From D towards DQG, one inequality at a time: nitrosyl cyanide (NCNO) with C–N1 at 2.2 Å, (6e, 6o)

The model geometry is planar Cs, with these bond lengths in Å: N1–O 1.20; C–N1 1.31; C–N2 1.16. Angles: O–N1–C 130°, N2–C–N1 162°. Dihedral: O–N1–C–N2 180°. From there C–N1 is set to 2.2 Å, the pieces moving rigidly. H is the Coulomb Hamiltonian of 6 electrons in the 6 natural orbitals of a ¹A′ CASSCF/cc-pVDZ solution, with 11 inner orbitals (10 a′, 1 a″) kept full. This finite model is defined by its integrals in double precision, and its lower bounds say nothing about the continuum.

Orbitals (Cs labels; main atomic weights):
1 (a′): σ(N1–O); O 2p 55%, N1 2p 40%
2 (a″): π(N1–O); O 2p 58%, N1 2p 41%
3 (a′): σ(C–N1); N1 2p 35%, C 2p 31%, C 2s 24%
4 (a′): σ*(C–N1); N1 2p 48%, C 2p 19%, C 2s 18%
5 (a″): π*(N1–O); N1 2p 58%, O 2p 40%
6 (a′): σ*(N1–O); N1 2p 39%, O 2p 30%

The determinant Φ with occupations |222000⟩ lies at −221.3900 hartree. E is H's lowest singlet eigenvalue, in millihartree (mEh) from there, and −E will be called the correlation energy. Starting from the D lower bound, how much does each short violated inequality of type Q or G buy?

Energy bounds are rounded outwards (lower ones down, upper ones up). The gaps and percentages that follow come from the printed numbers.

⟨H⟩ is linear in the one- and two-electron density matrices (the moments), so its minimum under conditions that every state obeys is a lower bound, here certified in interval arithmetic. The minimizing moments are called the optimum. With annihilators a, occupations n = a†a and their total N, ⟨B†B⟩ ≥ 0 for any linear combination B of monomials aa (D), a†a† (Q) or a†a (G). The moments are spin-invariant, and obey the sum rules ⟨X(N − 6)⟩ = ⟨XS_z⟩ = 0 for X = 1 or a†a.

Full CI (95 ¹A′ functions) gives a state Ψ with the leading weights |222000⟩ 0.826, |220200⟩ 0.114, |202020⟩ 0.033, |112011⟩ 0.012, |022002⟩ 0.0047, |200220⟩ 0.0044 and occupations 1.972, 1.907, 1.757, 0.244, 0.093, 0.028. Ψ proves E ≤ −168.91 and is numerically exact, so a lower bound's gap to that is its own slack. D gives E ≥ −2010.8, a gap of 1090% of the correlation energy, and DQG gives E ≥ −174.85 (3.5%, in 0.07 s). Each step below finds a few monomials that expose a violation in the last optimum, imposes the condition on all their combinations (a small block of its matrix), and minimizes again. Progress is given as a share of the way from D to DQG. Moments are uncertified, and those of the D optimum include the occupations 2.910, 0.002, 2.247, 0.753, 0.002, 0.087.

Step 1. The optimum violates G on orbitals 1 [σ(N1–O)] and 3 [σ(C–N1)]. For B = a†₁↑a₃↓, B†B = (1−n₁↑)n₃↓ = n₃↓ − n₁↑n₃↓ has the mean 0.012 in Ψ, but −2.108 in that optimum. Then E ≥ −1352.6, up by 658.2, and 36% of the way.

Step 2. The optimum violates Q on orbitals 1 [σ(N1–O)] and 2 [π(N1–O)]. Take B₁ = a†₁↑a†₁↓ and B₂ = a†₂↑a†₂↓.
rounded mean of | Ψ | after step 1
B₁†B₁ = (1−n₁↑)(1−n₁↓) = 1 − n₁↑ − n₁↓ + n₁↑n₁↓ | 0.006 | −0.008
B₂†B₂ = (1−n₂↑)(1−n₂↓) = 1 − n₂↑ − n₂↓ + n₂↑n₂↓ | 0.038 | −0.110
B₁†B₂ = a₁↓a₁↑a†₂↑a†₂↓ = a†₂↑a†₂↓a₁↓a₁↑ | 0.004 | −0.529
The last column's −0.110 for B₂ is already impossible, and the cross term makes it worse. For B = B₁ + B₂, ⟨B†B⟩ = −0.008 − 0.110 − 2×0.529 = −1.176, against 0.052 in Ψ. Then E ≥ −1323.7, up by 28.9, and 37% of the way.

Step 3. The optimum violates G on orbitals 1 [σ(N1–O)] and 4 [σ*(C–N1)]. For B = a†₁↑a₄↓, B†B = (1−n₁↑)n₄↓ = n₄↓ − n₁↑n₄↓ has the mean 0.002 in Ψ, but −0.541 in that optimum. Then E ≥ −1266.3, up by 57.4, and 41% of the way.

Step 4. The optimum violates G on orbital 1 [σ(N1–O)]. For B = a†₁↑a₁↓, B†B = (1−n₁↑)n₁↓ = n₁↓ − n₁↑n₁↓ has the mean 0.008 in Ψ, but −0.830 in that optimum. Then E ≥ −1232.0, up by 34.3, and 42% of the way.

Step 5. The optimum violates G on orbitals 1 [σ(N1–O)] and 2 [π(N1–O)]. For B = a†₂↑a₁↑, B†B = n₁↑(1−n₂↑) = n₁↑ − n₁↑n₂↑ has the mean 0.043 in Ψ, but −0.403 in that optimum. Then E ≥ −1224.1, up by 7.9, and 43% of the way.

Step 6. The optimum violates Q on orbital 3 [σ(C–N1)]. For B = a†₃↑a†₃↓, B†B = (1−n₃↑)(1−n₃↓) = 1 − n₃↑ − n₃↓ + n₃↑n₃↓ has the mean 0.121 in Ψ, but −0.583 in that optimum. Then E ≥ −1200.2, up by 23.9, and 44% of the way.

Step 7. The optimum violates Q on orbitals 1 [σ(N1–O)], 2 [π(N1–O)] and 3 [σ(C–N1)]. Take B₁ = a†₂↑a†₃↓ and B₂ = a†₁↑a†₂↓.
rounded mean of | Ψ | after step 6
B₁†B₁ = (1−n₂↑)(1−n₃↓) = 1 − n₂↑ − n₃↓ + n₂↑n₃↓ | 0.006 | 0.312
B₂†B₂ = (1−n₁↑)(1−n₂↓) = 1 − n₁↑ − n₂↓ + n₁↑n₂↓ | 0.006 | −0.111
B₁†B₂ = a₃↓a₂↑a†₁↑a†₂↓ = a†₁↑a†₂↓a₃↓a₂↑ | 0.000 | 0.466
The last column's −0.111 for B₂ is already impossible, and the cross term makes it worse. For B = B₁ − B₂, ⟨B†B⟩ = 0.312 − 0.111 − 2×0.466 = −0.731, against 0.012 in Ψ. Then E ≥ −1188.5, up by 11.7, and 45% of the way.

Step 8. The optimum violates Q on orbitals 1 [σ(N1–O)], 2 [π(N1–O)] and 5 [π*(N1–O)]. Take B₁ = a†₁↑a†₂↓ and B₂ = a†₁↑a†₅↓.
rounded mean of | Ψ | after step 7
B₁†B₁ = (1−n₁↑)(1−n₂↓) = 1 − n₁↑ − n₂↓ + n₁↑n₂↓ | 0.006 | 0.035
B₂†B₂ = (1−n₁↑)(1−n₅↓) = 1 − n₁↑ − n₅↓ + n₁↑n₅↓ | 0.008 | −0.018
B₁†B₂ = −(1 − n₁↑)a†₅↓a₂↓ | 0.000 | 0.400
The last column's −0.018 for B₂ is already impossible, and the cross term makes it worse. For B = B₁ − B₂, ⟨B†B⟩ = 0.035 − 0.018 − 2×0.400 = −0.783, against 0.014 in Ψ. Then E ≥ −1127.5, up by 61.0, and 48% of the way.

Step 9. The optimum violates Q on orbitals 2 [π(N1–O)] and 5 [π*(N1–O)]. Take B₁ = a†₂↑a†₂↓ and B₂ = a†₂↑a†₅↓.
rounded mean of | Ψ | after step 8
B₁†B₁ = (1−n₂↑)(1−n₂↓) = 1 − n₂↑ − n₂↓ + n₂↑n₂↓ | 0.038 | 0.002
B₂†B₂ = (1−n₂↑)(1−n₅↓) = 1 − n₂↑ − n₅↓ + n₂↑n₅↓ | 0.007 | −0.016
B₁†B₂ = −(1 − n₂↑)a†₅↓a₂↓ | 0.001 | 0.356
The last column's −0.016 for B₂ is already impossible, and the cross term makes it worse. For B = B₁ − B₂, ⟨B†B⟩ = 0.002 − 0.016 − 2×0.356 = −0.726, against 0.043 in Ψ. Then E ≥ −1064.6, up by 62.9, and 52% of the way.

Step 10. The optimum violates G on orbitals 1 [σ(N1–O)] and 2 [π(N1–O)]. For B = a†₁↑a₂↑, B†B = (1−n₁↑)n₂↑ = n₂↑ − n₁↑n₂↑ has the mean 0.011 in Ψ, but −0.267 in that optimum. Then E ≥ −1043.5, up by 21.1, and 53% of the way.

Some later steps, taken in the same way:
step | type | the block's lowest eigenvalue | E ≥ | of the way | gap over −E
15 | G | −0.36 | −954.4 | 58% | 465%
20 | Q | −0.31 | −912.1 | 60% | 440%
30 | Q | −0.17 | −657.5 | 74% | 289%
40 | Q | −0.17 | −549.8 | 80% | 225%

At step 10, withdrawing the block of step 1, 2, 3, 4, 5, 6, 7, 8, 9 or 10 would cost 83.7, 41.9, 54.4, under 0.1, under 0.1, under 0.1, 1.9, 120.3, 79.2 or 21.1 mEh. After step 40, the whole matrices still have an eigenvalue of −0.25 in Q and −1.0 in G.